SU(4) electrons at fillings 1/2, 2/3 and 7/3 of bilayer graphene's N = 2 Landau level, with Rytova–Keldysh screening

Electrons with four degenerate flavours on the infinite plane are confined to bilayer graphene's N = 2 Landau level, with ν particles per flux quantum. Lengths are in magnetic lengths ℓ, and energies in e²/ℓ. The sheet is polarizable, with screening length 3. The pair potential is v(r) = ∫₀^∞ exp(−z) dz/√(r² + 9z²), with transform v̂(k) = 2π/(k(1 + 3k)). The level's form factor is F = 1 − (1/2)x + (1/16)x², with x = k². We bound ε, the least interaction energy per particle less the uniform mean field, over all flavour states, in this projected model.

Bounds are rounded outwards: lower ones down, and upper ones (the trial states' energies) up. Gaps and percentages come from the printed numbers.

The guiding centres Rⱼ have a structure factor s = ⟨|Σⱼ exp(ik·Rⱼ)|²⟩/N ≥ 0, averaged over angles and without the mean density's peak. Write x = k² and [f] = ∫s f exp(−x/2) dx. A particle has on average aₘ = 2ν − 2(−1)ᵐ + [Lₘ] ≥ 0 partners of relative angular momentum m, with Laguerre's Lₘ(x). Swapping a pair's flavours gives −(−1)ᵐ, so the SU(4) generators' structure factor, also nonnegative, has moments [Lₘ]′ = 15/2 − (5/4)aₘ for even m and −15/2 + (3/4)aₘ for odd m. Pairs of holes can't be negative in number either, so aₘ ≥ 20 − 40/ν for odd m and 12 − 24/ν for even m. With U = (1 − (1/2)x + (1/16)x²)² v̂/(4π), ε = ε₀ + [U]/2, where ε₀ = −½∫U exp(−x/2) dx = −0.180283, rounded down. Since s ≥ 0, any W ≤ U has [W] ≤ [U], and any Y ≥ 0 has [Y] ≥ 0. A certificate is a W whose moment the constraints bound from below. Interval arithmetic proves each inequality for all x > 0.

ν = 1/2. No short certificate was found that gains much.

ν = 2/3. No short certificate was found that gains much.

ν = 7/3. No short certificate was found that gains much.

Upper bounds come from Hartree–Fock states with full flavours and one partly filled. Uniform occupation f of a flavour gives its particles fε₀.

State | ν = 1/2 | ν = 2/3 | ν = 7/3
uniform occupation | −0.0901 | −0.1201 | −0.16311
stripes | −0.1624 (period 4.8) | −0.1674 (period 5) | −0.17660 (period 5)
triangular Wigner crystal | −0.1662 | −0.1726 (of holes) | −0.17809
triangular crystal of 2-particle bubbles | −0.1660 | −0.1696 (of holes) | −0.17724
triangular crystal of 3-particle bubbles | −0.1633 | −0.1632 (of holes) | −0.17542
triangular crystal of 4-particle bubbles | −0.1586 | −0.1553 (of holes) | −0.17316

Optimized lower bounds follow, first from the pair constraints up to a given m, and last with one group of them left out.

Constraints | ν = 1/2 | ν = 2/3 | ν = 7/3 | Time
s ≥ 0 alone | −0.1803 | −0.1803 | −0.18029 | –
m ≤ 1 | −0.1803 | −0.1803 | −0.18029 | 0.04 s
m ≤ 3 | −0.1803 | −0.1803 | −0.18029 | 0.04 s
m ≤ 5 | −0.1803 | −0.1803 | −0.18029 | 0.04 s
m ≤ 7 | −0.1802 | −0.1803 | −0.18029 | 0.08 s
m ≤ 11 | −0.1802 | −0.1803 | −0.18029 | 0.1 s
m ≤ 15 | −0.1802 | −0.1803 | −0.18029 | 0.1 s
m ≤ 19 | −0.1802 | −0.1803 | −0.18029 | 0.2 s
m ≤ 19 without aₘ ≥ 0 | −0.1803 | −0.1803 | −0.18029 | –
m ≤ 19 without the flavour channel | −0.1802 | −0.1803 | −0.18029 | –
m ≤ 19 without hole pairs | – | – | −0.18029 | –

With gaps relative to the best trial energy:
At ν = 1/2, −0.1802 ≤ ε ≤ −0.1662 (8.4%); at maximal polarization, the pair constraints of the one partly filled flavour give no better bound.
At ν = 2/3, −0.1803 ≤ ε ≤ −0.1726 (4.5%); at maximal polarization, the pair constraints of the one partly filled flavour give ε ≥ −0.1788.
At ν = 7/3, −0.18029 ≤ ε ≤ −0.17809 (1.2%); at maximal polarization, the pair constraints of the one partly filled flavour give ε ≥ −0.17986.